How the window between the bounds grows with the basis: CrH₂⁺ (doublet)

CrH₂⁺, bent to 120°. Its nuclei are fixed at these points, in Å:
Cr 0 0 0.063
H2 0 1.429 −0.762
H3 0 −1.429 −0.762
We keep 7 electrons in the localized ROHF orbitals of each of several basis sets, and freeze 18 core electrons.

In each case H is the Hamiltonian in those orbitals, defined by its integrals rounded to doubles, and E₀ is its lowest doublet energy, in that finite basis and not the continuum. Energies are in millihartree, measured from that case's Hartree–Fock energy as printed. Hartree–Fock means the solution that our iterations reach, which need not be the lowest. Bounds are proved, rounding errors included, and other numbers are only computed. The bounds are rounded outwards, and the windows between them come from the printed numbers, as do percentages. A solve can stop short of its optimum, usually by under 0.1 millihartree, so two solves of the same program can differ slightly.

A lower bound L comes from a semidefinite program that writes H − L as a sum of squares, plus terms that vanish at this electron number and spin. The P, Q and G conditions supply the squares O†O in which O is a sum of terms a_p a_q (P), of terms a†_p a†_q (Q), or of terms a†_p a_q and a constant (G). The T2′ condition supplies (C + u)†(C + u) + (C + v)(C + v)†, whose three-body parts cancel. Here C is a sum of cubic terms a†_p a_q a_r, and u and v are sums of single annihilators. We take the state with S_z = S, and use the terms of T2′ that change S_z by ½. The dual program minimizes the energy over one- and two-electron density matrices that give the vanishing terms a zero mean and no allowed square a negative one. No real state need have these relaxed density matrices. A square's mean is a quadratic form in its coefficients, so each condition says that this form's matrix has no negative eigenvalue. To write it, we normal-order the terms with respect to Hartree–Fock, and count distinct products of spin-orbital operators as orthonormal.

In the tables of lower bounds, each row adds its own conditions to P, Q and G. Some rows restrict the index triples pqr of C, but not u and v. Occupied means filled or half filled in Hartree–Fock, and outer orbitals are the empty ones beyond the valence shells. Before the bound comes the lowest eigenvalue of the added matrix at the relaxed density matrices of P, Q and G, in thousandths. A negative eigenvalue is a violation, and any above −0.05 is shown as 0.

Upper bounds come from selected-CI trial states of up to about 2 million determinants. For each state we try two or more choices of orbitals and starting point, suggested by a rough solve with T2′ in full, and keep the most promising. The number in brackets after each upper bound is the state's second-order perturbation correction, which estimates how far the bound is from the truth, unless the search has missed a lower state. Where a second-order correction has too many terms to sum, we estimate it from a random sample of them. After the rough solve, each solve starts near the trial state's density matrices or from an earlier solution, so a relaxed value that hardly affects the lower bound can stay too close to the trial state's. To gauge the correlation, we look at some of the strongest pair excitations, which move both electrons of a filled orbital i to an empty one a. Each couples to Hartree–Fock by K = (ia|ia) and lies Δ above it, so mixing in that one alone changes the energy by Δ/2 − √(Δ²/4 + K²).

6-31G has 22 orbitals. They are 3 filled, 1 half filled, 4 empty valence and 14 outer, and the Hartree–Fock energy is −1043.84901 hartree.
Pair excitations: σ(Cr–H3) → σ*(Cr–H3) has K = 124 and Δ = 712, which give −21.0; dxz(Cr) → dxy(Cr) has K = 31 and Δ = 113, which give −7.9.
The trial state has 2.226 electrons in the empty orbitals, and gives E₀ ≤ −164.26 (−0.01).
conditions | T2′ triples | lowest eigenvalue | E₀ ≥ | window | electrons in empty orbitals
P, Q and G alone | 0 | – | −226.22 | 61.96 | 2.109
T2′ with a repeated index | 1408 | −116.6 | −217.02 | 52.76 | 2.167
T2′ with p occupied | 1936 | −67.2 | −222.22 | 57.96 | 2.140
T2′ with no outer index | 512 | −172.9 | −200.25 | 35.99 | 2.162
T2′ with at most one outer index | 3200 | −177.7 | −177.07 | 12.81 | 2.191
T2′ in full | 10648 | −178.2 | −172.97 | 8.71 | 2.201

6-31G* has 29 orbitals. They are 3 filled, 1 half filled, 4 empty valence and 21 outer, and the Hartree–Fock energy is −1043.86887 hartree.
Pair excitations: σ(Cr–H3) → σ*(Cr–H3) has K = 131 and Δ = 750, which give −22.2; d(Cr) → dxz(Cr) has K = 19 and Δ = 48, which give −6.6.
The trial state has 1.366 electrons in the empty orbitals, and gives E₀ ≤ −163.09 (−0.07).
conditions | T2′ triples | lowest eigenvalue | E₀ ≥ | window | electrons in empty orbitals
P, Q and G alone | 0 | – | −235.38 | 72.29 | 1.728
T2′ with a repeated index | 2465 | −98.5 | −228.42 | 65.33 | 1.778
T2′ with p occupied | 3364 | −57.5 | −231.98 | 68.89 | 1.818
T2′ with no outer index | 512 | −175.7 | −210.51 | 47.42 | 1.596
T2′ with at most one outer index | 4544 | −179.7 | −179.87 | 16.78 | 1.212
T2′ in full | 24389 | −180.4 | −173.85 | 10.76 | 1.150

def2-SVP has 32 orbitals. They are 3 filled, 1 half filled, 4 empty valence and 24 outer, and the Hartree–Fock energy is −1043.82560 hartree.
Pair excitations: σ(Cr–H2) → σ*(Cr–H2) has K = 134 and Δ = 705, which give −24.6; dxy(Cr) → dxz(Cr) has K = 30 and Δ = 90, which give −9.1.
The trial state has 1.030 electrons in the empty orbitals, and gives E₀ ≤ −185.45 (−0.05).
conditions | T2′ triples | lowest eigenvalue | E₀ ≥ | window | electrons in empty orbitals
P, Q and G alone | 0 | – | −255.07 | 69.62 | 1.676
T2′ with a repeated index | 3008 | −94.9 | −247.95 | 62.50 | 1.655
T2′ with p occupied | 4096 | −66.3 | −251.44 | 65.99 | 1.754
T2′ with no outer index | 512 | −167.1 | −233.18 | 47.73 | 1.528
T2′ with at most one outer index | 5120 | −173.7 | −202.68 | 17.23 | 1.237
T2′ in full | 32768 | −175.1 | −195.75 | 10.30 | 1.169

6-31G** has 35 orbitals. They are 3 filled, 1 half filled, 4 empty valence and 27 outer, and the Hartree–Fock energy is −1043.87339 hartree.
Pair excitations: σ(Cr–H3) → σ*(Cr–H3) has K = 130 and Δ = 754, which give −21.8; d(Cr) → dxz(Cr) has K = 19 and Δ = 46, which give −6.8.
The trial state has 0.735 electrons in the empty orbitals, and gives E₀ ≤ −172.47 (−0.17).
conditions | T2′ triples | lowest eigenvalue | E₀ ≥ | window | electrons in empty orbitals
P, Q and G alone | 0 | – | −242.73 | 70.26 | 1.705
T2′ with a repeated index | 3605 | −96.0 | −236.05 | 63.58 | 1.750
T2′ with p occupied | 4900 | −54.9 | −239.47 | 67.00 | 1.797
T2′ with no outer index | 512 | −173.7 | −218.71 | 46.24 | 1.569
T2′ with at most one outer index | 5696 | −177.8 | −188.36 | 15.89 | 1.180
T2′ in full | 42875 | −178.5 | −181.73 | 9.26 | 1.102

def2-TZVP has 48 orbitals. They are 3 filled, 1 half filled, 4 empty valence and 40 outer, and the Hartree–Fock energy is −1043.97868 hartree.
Pair excitations: σ(Cr–H3) → σ*(Cr–H3) has K = 128 and Δ = 742, which give −21.5; dxy(Cr) → dxz(Cr) has K = 29 and Δ = 87, which give −8.8.
The trial state has 1.379 electrons in the empty orbitals, and gives E₀ ≤ −197.08 (−0.49).
conditions | T2′ triples | lowest eigenvalue | E₀ ≥ | window | electrons in empty orbitals
P, Q and G alone | 0 | – | −271.27 | 74.19 | 1.680
T2′ with a repeated index | 6816 | −94.5 | −264.61 | 67.53 | 1.653
T2′ with p occupied | 9216 | −61.6 | −268.11 | 71.03 | 1.751
T2′ with no outer index | 512 | −170.5 | −251.55 | 54.47 | 1.537
T2′ with at most one outer index | 8192 | −177.7 | −219.48 | 22.40 | 1.236
T2′ in full | 110592 | −179.2 | −209.09 | 12.01 | 1.150

Last, some of the windows as shares of the correlation energy, which we estimate as the trial energy plus its second-order correction. The Hartree–Fock solution that we measure it from is the one that our iterations reach, and need not be the lowest.
basis | electrons | orbitals | correlation energy | P, Q and G alone | T2′ with no outer index | T2′ in full
6-31G | 7 | 22 | −164.27 | 38% | 22% | 5.3%
6-31G* | 7 | 29 | −163.16 | 44% | 29% | 6.6%
def2-SVP | 7 | 32 | −185.50 | 38% | 26% | 5.6%
6-31G** | 7 | 35 | −172.64 | 41% | 27% | 5.4%
def2-TZVP | 7 | 48 | −197.57 | 38% | 28% | 6.1%
By that estimate, most of the narrowest window is due to the lower bound in every case.